Casimir bounds for Ni₆ as a sawtooth ring of 3 triangles

All 6 sites are Ni²⁺ (s = 1). H = Σ J Sᵢ·Sⱼ over 9 bonds (model values, cm⁻¹):
J = 12 on 1–2, 1–6, 2–3, 3–4, 4–5, 5–6
J = 8 on 1–3, 1–5, 3–5
Bound E₀, the lowest of its 729 energies, by splitting H into solvable pieces.

Bounds are rounded outwards (lower ones down, upper ones up). Gaps, the slack and its shares come from the printed numbers.

If H is a sum of pieces, E₀ is at least the sum of their lowest eigenvalues. S(A) sums the spins on the sites A, so S(A)² = Σ s(s+1) + 2Σ Sᵢ·Sⱼ. Two such spins of sizes a and b, coupled to c (written a ⊗ b → c), have S(A)·S(B) = [c(c+1) − a(a+1) − b(b+1)]/2. Images are under the 6 symmetries generated by (2 6)(3 5) and (1 3)(4 6).

Minimizing each bond, E₀ ≥ −6×12×1×(1 + 1) − 3×8×1×(1 + 1) = −192. That would need S₁·S(2,3,5,6) = −4×2 = −8, below its minimum −5.

A star is a site with some of its neighbours. A linear program shares the couplings among stars:
  4 S₁·S(2,3,5,6) ≥ −4×1×(4 + 1) = −20; likewise S₃·S(1,2,4,5) and S₅·S(1,3,4,6)
  8 S₁·S(2,6) ≥ −8×1×(2 + 1) = −24; likewise S₃·S(2,4) and S₅·S(4,6)
Pairs in several pieces get their full J: 8 + 4 = 12 on 1–2; 2×4 = 8 on 1–3 (and pairs equivalent by symmetry). So E₀ ≥ −3×20 − 3×24 = −132. No weights do better: ⟨Sᵢ·Sⱼ⟩ = −1.5 on 1–2, 1–6, 2–3, 3–4, 4–5, 5–6; −1 on 1–3, 1–5, 3–5 obeys all such inequalities at this energy. But it makes S(1,2,3)² = 6 + 2×(−2×1.5 − 1) = −2, below its minimum 0.

Adding triangles:
  4 S₁·S(2,6) ≥ −4×1×(2 + 1) = −12; likewise S₃·S(2,4) and S₅·S(4,6)
  4 S(1,2,3)² ≥ 0; likewise S(1,5,6)² and S(3,4,5)²
Pairs in several pieces get their full J: 8 + 4 = 12 on 1–2 (and pairs equivalent by symmetry). Subtract the squares' s(s+1) terms, 36×2 = 72. So E₀ ≥ −3×12 − 72 = −108. Bicliques such as S(1,3)·S(2,5) gain nothing.

S(A)², S(B)² and S(A)·S(B) commute, so mixed pieces are solvable too, bonded or not:
  (8/3) S(1,3,5)·S(2,4,6) + (16/9) S(1,3,5)² + (8/9) S(2,4,6)² is least at 3 ⊗ 3 → 0: (8/3)×(−12) + (16/9)×12 + (8/9)×12 = 0
  (32/27) S₁·S(2,3,5,6) + (8/27) S(2,3,5,6)² is least at 1 ⊗ 2 → 1: (32/27)×(−3) + (8/27)×6 = −16/9 [3 images]
  (20/27) S(1,2)·S(3,6) + (10/9) S(1,2)² is least at 1 ⊗ 2 → 1: (20/27)×(−3) + (10/9)×2 = 0 [6 images]
  −(104/27) S₂·S(4,5,6) + (52/27) S(4,5,6)² is least at 1 ⊗ 1 → 2: −(104/27)×1 + (52/27)×2 = 0 [3 images]
Pairs in several pieces get their full J: 104/27 + 8/3 + 20/9 + 32/27 + 2×20/27 + 16/27 = 12 on 1–2; 32/9 + 2×32/27 + 2×20/27 + 16/27 = 8 on 1–3; 8/3 + 2×16/27 − 104/27 = 0 on 1–4; 104/27 + 16/9 + 2×20/27 + 16/27 − 2×104/27 = 0 on 2–4 (and pairs equivalent by symmetry). Subtract the squares' s(s+1) terms, (380/9)×2 = 760/9. So E₀ ≥ −3×16/9 − 760/9 = −808/9.

Any state's mean energy bounds E₀ from above. A collinear state with 2, 4, 6 down frustrates 1–3, 1–5, 3–5 and gives −6×12 + 3×8 = −48. In a coupled state Sᵢ acts as gᵢS(A) (projection theorem), with g = 1 at first. Joining A to B adds the energy K times the product S(A)·S(B), where K = Σ J gᵢgⱼ over the bonds between them:
  Align S(1,5) to 2: g = 1/2, inner bonds 8×1 = 8.
  Align S(2,4) to 2: g = 1/2.
  S(1,5) with S₆, 2 ⊗ 1 → 1: product (2 − 6 − 2)/2 = −3, K = 2×12×(1/2) = 12, energy −36; g scales by (6 − 3)/2 = 3/2 and −1/2.
  S(1,5,6) with S₃, 1 ⊗ 1 → 2: product (6 − 2 − 2)/2 = 1, K = 2×8×(3/4) = 12, energy 12; g scales by 1/2 and 1/2.
  S(1,3,5,6) with S(2,4), 2 ⊗ 2 → 0: product (0 − 6 − 6)/2 = −6, K = 2×12×(3/8)×(1/2) + 2×12×(1/2)×(1/2) = 10.5, energy −63.
So E₀ ≤ 8 − 36 + 12 − 63 = −79, with S = 0.

method | certified E₀ | relative gap to −85.394
9 bonds | ≥ −192.000 | 125%
+ 36 stars | ≥ −132.000 | 55%
+ 4 triangles | ≥ −108.000 | 26%
+ 3 bicliques | ≥ −108.000 | 26%
13 pieces as above | ≥ −89.778 | 5.1%
SDP, ⟨O†O⟩ ≥ 0 for O linear in the spins (4 moments, <0.1 s) | ≥ −102.001 | 19%
SDP, O quadratic (30 moments, <0.1 s) | ≥ −86.980 | 1.9%
collinear | ≤ −48.000 | 44%
coupled | ≤ −79.000 | 7.5%
diagonalization (blocks ≤ 40, <0.1 s) | −85.395 to −85.394 | 0

Uncertified ⟨Sᵢ·Sⱼ⟩, averaged over images, in the ground state (coupled state in brackets): −1.356 (−1.375) on 1–2, 0.511 (0.833) on 1–3. The last split's slack, −85.394 + 89.778 = 4.384, divides among its pieces by how far their means in that state (from unrounded correlations) exceed their minima:
piece | mean | minimum | share with images
(32/27) S₁·S(2,3,5,6) + (8/27) S(2,3,5,6)² | −1.00 | −16/9 | 53%
(20/27) S(1,2)·S(3,6) + (10/9) S(1,2)² | 0.178 | 0 | 24%
−(104/27) S₂·S(4,5,6) + (52/27) S(4,5,6)² | 0.33 | 0 | 23%
(8/3) S(1,3,5)·S(2,4,6) + (16/9) S(1,3,5)² + (8/9) S(2,4,6)² | 0 | 0 | 0%

Diagonalization finds S = 0 for the ground state. It puts other total spins, led by 1, above −77.349, so at least 8.045 cm⁻¹ higher.